Classical Heisenberg spins on the half-garnet lattice, with J₁ and J₃

The infinite half-garnet lattice has sites (3,0,−2), (2,1,0), (−2,3,0), (0,2,1), (1,0,2), (0,−2,3), repeated with periods (4,4,4), (4,−4,4) and (−4,4,4), with metric R² = x² + y² + z². Each site has a classical unit vector S in three dimensions, and H = Σ J Sᵢ·Sⱼ, counting each pair once, with couplings labelled by symmetry class.

class | R² | example | pairs per site
1 | 6 | (2,1,0) to (0,2,1) | 2
3 | 22 | (−2,3,0) to (1,0,2) | 2

Bound the ground-state energy per site, E₀, for (J₁, J₃) = (3, −1), (−8, 1), (3, 1) and (−3, 1).

Decimal bounds are rounded outwards (lower ones down, upper ones up). The field that saturates the spins is rounded up, and gaps come from the printed bounds.

The Luttinger–Tisza method relaxes |S| = 1 on every site to ⟨|S|²⟩ = 1 on average. The energy is then a quadratic form in Fourier modes, so E₀ ≥ min λ(k), where λ is the lowest eigenvalue of Λ = ½ Σ J e^(ik·r), summed over the separations r from one sublattice to another. Here k·r = ux + vy + wz, and the sublattices are those of (0,2,1), (1,0,2), (2,1,0), (0,−2,3), (3,0,−2) and (−2,3,0). The nonzero upper entries are
Λ₁₂ = (1/2)J₁ e^(i(u−2v+w)) + (1/2)J₃ e^(i(−3u+2v−3w))
Λ₁₃ = (1/2)J₁ e^(i(2u−v−w)) + (1/2)J₃ e^(i(−2u+3v+3w))
Λ₁₅ = (1/2)J₁ e^(i(−u+2v+w)) + (1/2)J₃ e^(i(3u−2v−3w))
Λ₁₆ = (1/2)J₁ e^(i(−2u+v−w)) + (1/2)J₃ e^(i(2u−3v+3w))
Λ₂₃ = (1/2)J₁ e^(i(u+v−2w)) + (1/2)J₃ e^(i(−3u−3v+2w))
Λ₂₄ = (1/2)J₁ e^(i(−u−2v+w)) + (1/2)J₃ e^(i(3u+2v−3w))
Λ₂₆ = (1/2)J₁ e^(i(u−v+2w)) + (1/2)J₃ e^(i(−3u+3v−2w))
Λ₃₄ = (1/2)J₁ e^(i(2u+v−w)) + (1/2)J₃ e^(i(−2u−3v+3w))
Λ₃₅ = (1/2)J₁ e^(i(u−v−2w)) + (1/2)J₃ e^(i(−3u+3v+2w))
Λ₄₅ = (1/2)J₁ e^(i(−u−2v−w)) + (1/2)J₃ e^(i(3u+2v+3w))
Λ₄₆ = (1/2)J₁ e^(i(2u+v+w)) + (1/2)J₃ e^(i(−2u−3v−3w))
Λ₅₆ = (1/2)J₁ e^(i(−u−v−2w)) + (1/2)J₃ e^(i(3u+3v+2w))

Symmetric points of the zone, with some exact eigenvalues, are:
k₁ = (0°, 0°, 0°): −J₁ − J₃ (×2), 0 (×3), 2J₁ + 2J₃
k₂ = (45°, 0°, 0°): J₁ − J₃ (×3), J₃ − J₁ (×3)
k₃ = (22.5°, 22.5°, 0°): −J₃, −J₁, and four more
k₄ = (22.5°, 22.5°, 22.5°): J₃ − J₁ (×2), and four more

For (3, −1), in terms of each class's mean C = ⟨Sᵢ·Sⱼ⟩, the energy per site is E = 6C₁ − 2C₃ ≥ −8. A squared sum of the spins a, b, c, … of a cluster is never negative, and averaging it over the cluster's symmetry images constrains these means. Brackets give the classes of its pairs. Elaborate squares can do better than simple ones, but are listed only where they match the best bound from λ.
On the equilateral triangle a (2,1,0), b (0,2,1), c (1,0,2) [all pairs in class 1], ⟨|a + b + c|²⟩ = 3 + 6C₁, so L₁ = 1 + 2C₁ ≥ 0. So E + 5 = 3L₁ + 2(1 − C₃) ≥ 0.
In floating point, λ = −2, −4, −4.5311, −4 at the symmetric points. The least found is −4.5311, at k₃. A grid of N steps along each reciprocal period misses at most B(2π/N)²/8, where B sums bounds on Λ's second derivatives in those phases. With B = 39/8, the grids N = 8, 64, 8192 (refined only where needed, in interval arithmetic) each have the least λ = −4.53113, and so prove E₀ ≥ −4.91, −4.5371, −4.5312, in 5 s. The eigenvector at (22.5°, 22.5°, 0°) would need |S|² = (0, 0.843, 0.843, 2.628, 0.843, 0.843) on the sublattices.
Coplanar spins at azimuth k·r + φ on the site at r (one φ for each sublattice), with k = (0°, 34°, 0°), φ = (0°, 180°, −90°, 0°, 180°, 90°), all at polar angle 90° (as whenever none is given), have C = (−0.49766, 0.52723) and E ≤ −4.0404. Noncoplanar spins, optimized in the 24-site cell with periods (0,8,0), (8,0,8), (8,0,−8) (directions not listed), have C = (−0.48148, 0.77778) and E ≤ −4.4444. So −4.5312 ≤ E₀ ≤ −4.4444. Relative to the size of the upper bound, the gaps were 80% (bonds), 13% (squares) and 2.0% (Luttinger–Tisza). The lower bound used only ⟨|S|²⟩ = 1, so it holds for every mode. The uniform mode has eigenvalue 4, so at magnetization M, E ≥ −4.5312 + 8.5312M², and a field h ≥ 17.07, which adds −hM, saturates the spins.

For (−8, 1), E = −16C₁ + 2C₃ ≥ −18.
On the triangle a (3,0,−2), b (2,1,0), c (0,2,1) [ab, bc in class 1; ac in 3], ⟨|2b − a − c|²⟩ = 6 − 8C₁ + 2C₃, so L₂ = 3 − 4C₁ + C₃ ≥ 0. So E + 14 = 2L₂ + 8(1 − C₁) ≥ 0.
Here λ = −14, −9, −12.0623, −10.5622 at the symmetric points. The least found is −14, at k₁.
Collinear spins with k = (0°, −45°, 45°), φ = (0°, −135°, 0°, 90°, 45°, 90°) have C = (1, 1) and E = −14. So E₀ = −14. The gaps were 29% (bonds) and 0 (squares).

For (3, 1), E = 6C₁ + 2C₃ ≥ −8.
On the sites of L₂, L₃ = ⟨|a + b + c|²⟩ = 3 + 4C₁ + 2C₃ ≥ 0. So E + 4 = L₁ + L₃ ≥ 0.
Here λ = −4, −2, −3, −2.4641 at the symmetric points. The least found is −4, at k₁.
Coplanar spins with k = (0°, 0°, 0°), φ = (0°, −120°, 120°, 0°, −120°, 120°) have C = (−1/2, −1/2) and E = −4. So E₀ = −4. The gaps were 100% (bonds) and 0 (squares).

For (−3, 1), E = −6C₁ + 2C₃ ≥ −8.
On the sites of L₂, L₄ = ⟨|a − b + c|²⟩ = 3 − 4C₁ + 2C₃ ≥ 0. So E + 9/2 = L₂ + (1/2)L₄ ≥ 0.
Here λ = −4, −4, −4, −3.7321 at the symmetric points. The least found is −4.2099, at k = (31.5°, 0°, 0°). With B = 39/8, the grids N = 8, 64, 8192 have the least λ = −4.2054, −4.2097, −4.2099, and so prove E₀ ≥ −4.59, −4.2156, −4.2100, in 5 s. The eigenvector there would need |S|² = (0.84, 1.32, 0.84, 0.84, 1.32, 0.84) on the sublattices.
Coplanar spins with k = (45°, 18.3°, 0°), φ = (0°, 45°, −45°, 180°, −45°, 45°) have C = (0.79432, 0.31336) and E ≤ −4.1392. So −4.2100 ≤ E₀ ≤ −4.1392. The gaps were 93% (bonds), 8.7% (squares) and 1.7% (Luttinger–Tisza).